Ground-state bootstrap of three coupled Kerr oscillators with three-photon driving

Bosonic modes a, b and c have, with no cut-off on the number of quanta,
  H = a†²a² − 2a†a + 0.25(a†³ + a³) + b†²b² − 2b†b + 0.25(b†³ + b³) + c†²c² − 2c†c + 0.25(c†³ + c³) + 0.5(a†b + b†a) + 0.5(b†c + c†b) + 0.5(a†c + c†a).
Bound its lowest eigenvalue E₀ on both sides.

Bounds, including derived ones, are rounded outwards (lower ones down, upper ones up). Widths and growth factors come from the printed numbers.

H conserves a†a + b†b + c†c modulo 3. Means are taken in a ground state, averaged over all phase rotations that fix H, (b, c) → (c, b), (a, b) → (b, a) and complex conjugation, so they are real. The equations of motion are
  [a, H] = 2a†a² + 0.75a†² − 2a + 0.5b + 0.5c
  [b, H] = 2b†b² + 0.75b†² + 0.5a − 2b + 0.5c
  [c, H] = 2c†c² + 0.75c†² + 0.5a + 0.5b − 2c
Stationarity, ⟨[O, H]⟩ = 0, gives
  O = a³: 6⟨a†a⁴⟩ + 2.25⟨a†²a²⟩ + 1.5⟨a²b⟩ + 1.5⟨a²c⟩ + 4.5⟨a†a⟩ + 1.5 = 0
  O = b³: 6⟨b†b⁴⟩ + 2.25⟨b†²b²⟩ + 1.5⟨ab²⟩ + 1.5⟨b²c⟩ + 4.5⟨b†b⟩ + 1.5 = 0
  O = c³: 6⟨c†c⁴⟩ + 2.25⟨c†²c²⟩ + 1.5⟨ac²⟩ + 1.5⟨bc²⟩ + 4.5⟨c†c⟩ + 1.5 = 0
No operator lowers the ground energy, so ⟨O†[H, O]⟩ ≥ 0:
  O = a: −2⟨a†²a²⟩ − 0.75⟨a³⟩ + 2⟨a†a⟩ − 0.5⟨b†a⟩ − 0.5⟨c†a⟩ ≥ 0
  O = a†: 2⟨a†²a²⟩ + 0.75⟨a³⟩ + 2⟨a†a⟩ + 0.5⟨b†a⟩ + 0.5⟨c†a⟩ − 2 ≥ 0
  O = a†a: −2.25⟨a³⟩ − 0.5⟨b†a⟩ − 0.5⟨c†a⟩ ≥ 0
  O = a†b: 2⟨a†²b†a²b⟩ − 2⟨a†b†²ab²⟩ + 0.75⟨b†a³b⟩ − 0.75⟨a†ab³⟩ − 0.5⟨a†b†a²⟩ + 4⟨a†b†ab⟩ − 0.5⟨a†c†ab⟩ + 0.5⟨b†²ab⟩ + 0.5⟨b†c†ab⟩ − 2⟨b†²b²⟩ − 0.75⟨b³⟩ − 0.5⟨b†a⟩ − 0.5⟨c†b⟩ ≥ 0

By themselves, squares O†O with O above degree 2 add nothing, since their leading terms can't cancel. They count in the rows that impose both ⟨O†O⟩ ≥ 0 and ⟨O†[H, O]⟩ ≥ 0. The table has the least and greatest ⟨H⟩ that the constraints allow, for all O up to a degree, from exactly checked semidefinite duals. The width between them is relative to 1.44, the best upper bound's gain over the best coherent state, whose energy is about −7.410.

constraints | free moments | lower | upper | width | seconds
squares only | 11 | −11.58 | none | — | 0.08
both, degree 2 | 20 | −11.58 | −1.24 | 7.2 | 0.2
both, degree 3 | 69 | −9.43 | −2.78 | 4.6 | 2
both, degree 4 | 169 | −8.904 | −6.27 | 1.8 | 22

A trial state with 18 oscillator states a mode gives E₀ ≤ −8.846. With constraints left out at degree 3, each bound's distance from the opposite end of the best interval, [−8.904, −8.846], grows by the factor in brackets:

restriction | lower | upper
O above degree 2 only annihilates | −10.37 (×2.6) | −1.26 (×1.2)
O above degree 2 has at most one creation operator | −10.18 (×2.3) | −1.37 (×1.2)
no O above degree 2 mixes modes | −9.75 (×1.5) | −2.40 (×1.1)
⟨O†[H, O]⟩ ≥ 0 only to degree 2, stationarity kept | −9.47 (×1.1) | −1.38 (×1.2)
⟨O†O⟩ only to degree 2 | −11.58 (×4.7) | −2.29 (×1.1)

With ⟨H⟩ at most the trial state's energy, the constraints bound other means, beside uncertified values.

mean of | certified at degree 3 | an optimum with squares only
a†a | [1.49, 2.20] | 2.25
a†²a² | [1.2, 3.3] | 3.06
a†b + b†a | [−2.0, −0.8] | −1.81
a†b†ab | [2.1, 4.8] | 4.93

The best coherent state, rounded to a = −1.3, b = 0.7 + 1.1i and c = 0.7 − 1.1i, gives E₀ ≤ −7.380. The ratio ⟨a†²a²⟩/⟨a†a⟩² is in [0.2, 1.5], which doesn't decide between bunching and antibunching.